Ising model on the square-kagome lattice, with J₁, J₂, W and h

The infinite square-kagome lattice has sites (−1,−1), (1,−1), (−1,1), (1,1) of type A and (3,0), (0,3) of type B, repeated with periods (6,0) and (0,6), with metric R² = x² + y². Each site has a spin σ = ±1, and H = Σ J σᵢσⱼ + Σ W σᵢσⱼσₖ − Σ h σᵢ, counting each pair once, with couplings labelled by symmetry class. W acts on every image of the triangle (1,−1), (3,0), (1,1) (2/3 per site).

class | R² | example | pairs per site
1 | 4 | (−1,1) to (1,1), A–A | 2/3
2 | 5 | (1,1) to (3,0), A–B | 4/3

Bound the ground-state energy per site, E₀, for (J₁, J₂, W, h) = (6, 1, 1, 1), (−6, −4, 1, 1) and (−3, 1, 1, 5).

With spatial averages M = ⟨σ⟩, C = ⟨σᵢσⱼ⟩ and T = ⟨σᵢσⱼσₖ⟩, the energy per site is E = (2/3)J₁C₁ + (4/3)J₂C₂ + (2/3)WT − (2/3)hM_A − (1/3)hM_B. An inequality that holds in every state of a small cluster can be averaged over all the cluster's symmetry images. That makes it a linear constraint on these moments in any configuration, periodic or not. Below, a, b, c, … are the values on a cluster's sites, in order, and brackets give the classes of their pairs. Each step adds a constraint that the last optimum violates, and minimizes E again. The steps were picked from a wider search, with the final certificate known.

For (6, 1, 1, 1), E = −(2/3)M_A − (1/3)M_B + 4C₁ + (4/3)C₂ + (2/3)T. Term by term, E ≥ −7 at the moments (M_A, M_B, C₁, C₂, T) = (1, 1, −1, −1, −1).
On the pair a (−1,1), b (1,1) [types AA; in class 1], L₁ = ⟨(1−a)(1−b)⟩ = 1 − 2M_A + C₁ ≥ 0. It was −2 at the last optimum; now linear programming gives E ≥ −19/3 at (0, 1, −1, −1, −1).
On (3,0), (1,1) [types BA; in class 2], L₂ = ⟨(1−a)(1−b)⟩ = 1 − M_A − M_B + C₂ ≥ 0. It was −1; now E ≥ −6 at (0, 0, −1, −1, −1).
On the triangle a (1,−1), b (3,0), c (1,1) [types ABA; ac in class 1; ab, bc in 2], ⟨(a+b+c)²⟩ = 3 + 2C₁ + 4C₂ ≥ 1, as the sum is odd, so L₃ = 1 + C₁ + 2C₂ ≥ 0. It was −2; now E ≥ −5 at (0, 1, −1, 0, −1).
The certificate is E + 5 = (1/3)L₁ + (2/3)L₃ + (1/3)(1 − M_B) + 3(1 + C₁) + (2/3)(1 + T), in which no term is negative. From above, a search of periodic cells suggests σ = −1 only where x − y ≡ 1, 2 mod 3 (6-site cell). Per cell 4 of 4 and 4 of 8 pairs are antiparallel, which matches the optimum, so E₀ = −5.
Relative to the ordering energy (a uniformly random configuration’s energy minus this one’s), 5, the gap went 40%, 27%, 20%, 0, and dropping one constraint reopens it to 6.7% (L₁) or 20% (L₃). For general couplings the multipliers are h/3 on L₁, 2J₂/3 on L₃, h/3 on (1 − M_B), (2J₁ − 2J₂ − h)/3 on (1 + C₁) and 2W/3 on (1 + T). Varying h alone, the proof holds for 0 ≤ h ≤ 10.

For (−6, −4, 1, 1), E = −(2/3)M_A − (1/3)M_B − 4C₁ − (16/3)C₂ + (2/3)T. With L₁ to L₃, E ≥ −11 at (1, 1, 1, 1, −1).
On (1,−1), (3,0), (1,1) [types ABA; ac in 1; ab, bc in 2; abc in T], L₄ = ⟨(1−a)(1+b)(1−c)⟩ = 1 − 2M_A + M_B + C₁ − 2C₂ + T ≥ 0. It was −2; now E ≥ −31/3 at (0, 1, 1, 1, −1).
On the sites of L₂, L₅ = ⟨(1−a)(1+b)⟩ = 1 + M_A − M_B − C₂ ≥ 0. It was −1; now E ≥ −29/3 at (1, 1, 1, 1, 1).
The certificate is E + 29/3 = (2/3)L₄ + (2/3)L₅ + (1/3)(1 − M_B) + (14/3)(1 − C₁) + (10/3)(1 − C₂). Take σ = +1 everywhere. Per cell 0 of 4 and 0 of 8 pairs are antiparallel, which matches the optimum, so E₀ = −29/3.
Relative to the ordering energy, 29/3, the gap went 14%, 6.9%, 0, and dropping one constraint reopens it to 14% (L₄) or 6.9% (L₅). As M_A = 1 + L₅ − (1 − M_B) − (1 − C₂), and M_A ≤ 1 always, any configuration within ε of E₀ has 1 − 3ε ≤ M_A ≤ 1.

For (−3, 1, 1, 5), E = −(10/3)M_A − (5/3)M_B − 2C₁ + (4/3)C₂ + (2/3)T. With L₁ to L₅, E ≥ −17/3 at (1, −1, 1, −1, −1).
The certificate is E + 17/3 = 2L₂ + (1/3)L₄ + (2/3)(1 − M_A) + (7/3)(1 − C₁) + (1/3)(1 + T). Take σ = +1 on type A and σ = −1 on type B. Per cell 0 of 4 and 8 of 8 pairs are antiparallel, which matches the optimum, so E₀ = −17/3.
Relative to the ordering energy, 17/3, dropping one constraint reopens the gap to 59% (L₂) or 12% (L₄). For general couplings the multipliers are (2h − 4J₂)/3 on L₂, (h − 4J₂)/3 on L₄, (12J₂ − 2h)/3 on (1 − M_A), (h − 2J₁ − 4J₂)/3 on (1 − C₁) and (4J₂ + 2W − h)/3 on (1 + T). Varying W alone, the proof holds for W ≥ 1/2. Below 1/2 the structure is beaten by σ = +1 everywhere, with moments (1, 1, 1, 1, 1).

The searches whose results were kept took 0.2 s.